Orientation of ¹⁹⁷Au¹²⁷I in 2 kV/cm and 5 GW/cm²

Treat ¹⁹⁷Au¹²⁷I as a rigid linear rotor with B = 1.039 GHz. A static field of 2 kV/cm acts on its dipole of 2.68 D, and a nonresonant laser of 5 GW/cm², polarized along that field, acts on its polarizability anisotropy of 6.1 Å³ (B3LYP/def2-TZVPPD). The coupling is 0.5034 GHz per D·kV/cm and 0.3163 GHz per Å³·GW/cm². In units of B, rounded, with constants dropped and nuclear spin ignored,

H = J² − 2.6 cos θ − 9.29 cos²θ,

where θ is the angle between axis and field. The angular momentum J has projection M = 0 on the field. Bound the lowest energy E in this sector, and its ⟨cos θ⟩. All claims are about this model, not about experiment.

Bounds, including derived ones and the tabulated min U and max U, are rounded outwards (lower ones down, upper ones up). Slacks come from the printed numbers.

Put c = cos θ and write the state's θ dependence as f(c). Then H takes f to −(1 − c²)f″ + 2cf′ + (−2.6c − 9.29c²)f. Dropping the derivatives gives E ≥ −11.89, from c = 1. The field-free state f = 1 has ⟨c⟩ = 0 and ⟨c²⟩ = 1/3, so E ≤ −3.096.

For f = exp(∫W dc) the local energy is

U = −2.6c − 9.29c² + 2cW − (1 − c²)(W′ + W²),

and Barta's inequalities put E between its least and greatest values on [−1, 1]. The least is concave in W, so finding a good polynomial W is a convex problem.

W = 1.3 gives U = −1.69 − 7.6c², with minima −9.29 at c = ±1.

W = 1.39 + 1.35c gives U = −3.2821 − 3.573c − 5.1304c² + 3.753c³ + 1.8225c⁴, with minima −6.770 at c = −1 and −6.772 at c = 0.84.

W = 1.959 + 1.414c − 0.659c² gives U ≈ −5.25168 − 2.90405c − 0.62775c² + 4.7677c³ − 1.01685c⁴ − 1.86365c⁵ + 0.43428c⁶, with minima −6.4620 at c = −1, −6.4632 at c = 0.69 and −6.4620 at c = 1.

In the table, Ritz's upper bound uses a polynomial f of one degree more than W. Degree 25 gives E ≤ −6.40775060, which is 3.31 below the field-free state's energy. Slack is the distance from min U up to that bound, relative to 3.31. The moments are those of the dual optimum, an uncertified distribution on the lowest points of U.

degree of W | min U | slack | max U | Ritz | ⟨c⟩ | ⟨c²⟩ | time
0 | −9.3 | 87% | −1.6 | −4.8 | 0.000 | 1.000 | 30 ms
1 | −6.78 | 11% | −2.7 | −6.02 | 0.698 | 0.723 | 50 ms
2 | −6.464 | 1.7% | −4.5 | −6.343 | 0.793 | 0.697 | 60 ms
3 | −6.4157 | 0.24% | −5.69 | −6.4009 | 0.808 | 0.695 | 90 ms
5 | −6.40823 | 0.014% | −4.9 | −6.407724 | 0.809 | 0.695 | 200 ms
7 | −6.40794 | 0.0057% | −6.15 | −6.40775057 | 0.810 | 0.695 | 300 ms
10 | −6.407768 | 0.00053% | −6.385 | −6.40775060 | 0.810 | 0.695 | 500 ms

The state of degree 25 has ⟨c⟩ = 0.810 and ⟨c²⟩ = 0.695. Altogether −6.407768 ≤ E ≤ −6.40775060, or about −6.658 GHz for ¹⁹⁷Au¹²⁷I. Barta's lower bound is closer than Ritz's upper one at degree 1 and 2. The constant W = 2.6/2 would make U flat, and the bound exact, if the cos²θ coupling were W² ≈ 1.69 in place of 9.29.

E is concave in the coupling x = 2.6 of cos θ, with slope −⟨cos θ⟩. Lower bounds on either side (each from its own W), with the Ritz bound at x (rounded up), therefore enclose the slope. W of degree 0 gives E ≥ −11 at x = −7.4 and E ≥ −15 at 12.6, so (−11 + 6)/10 ≤ ⟨cos θ⟩ ≤ (−6 + 15)/10, or −0.5 ≤ ⟨cos θ⟩ ≤ 0.9. W of degree 1 gives E ≥ −5.3 at x = −0.4 and E ≥ −9 at 5.6, so (−5.3 + 6.4)/3 ≤ ⟨cos θ⟩ ≤ (−6.4 + 9)/3, or 0.36 ≤ ⟨cos θ⟩ ≤ 0.87. W of degree 10 gives E ≥ −6.38348 at x = 2.57 and E ≥ −6.432066 at 2.63, so (−6.38348 + 6.40775)/0.03 ≤ ⟨cos θ⟩ ≤ (−6.40775 + 6.432066)/0.03, or 0.8090 ≤ ⟨cos θ⟩ ≤ 0.8106. The mean dipole of ¹⁹⁷Au¹²⁷I along the field is between 2.1681 and 2.1725 D.

Gaps and ratios use the printed bounds unless stated. Intermediate decimals and uncertified values are each rounded from full precision. The final lower bound is the table's at degree 10.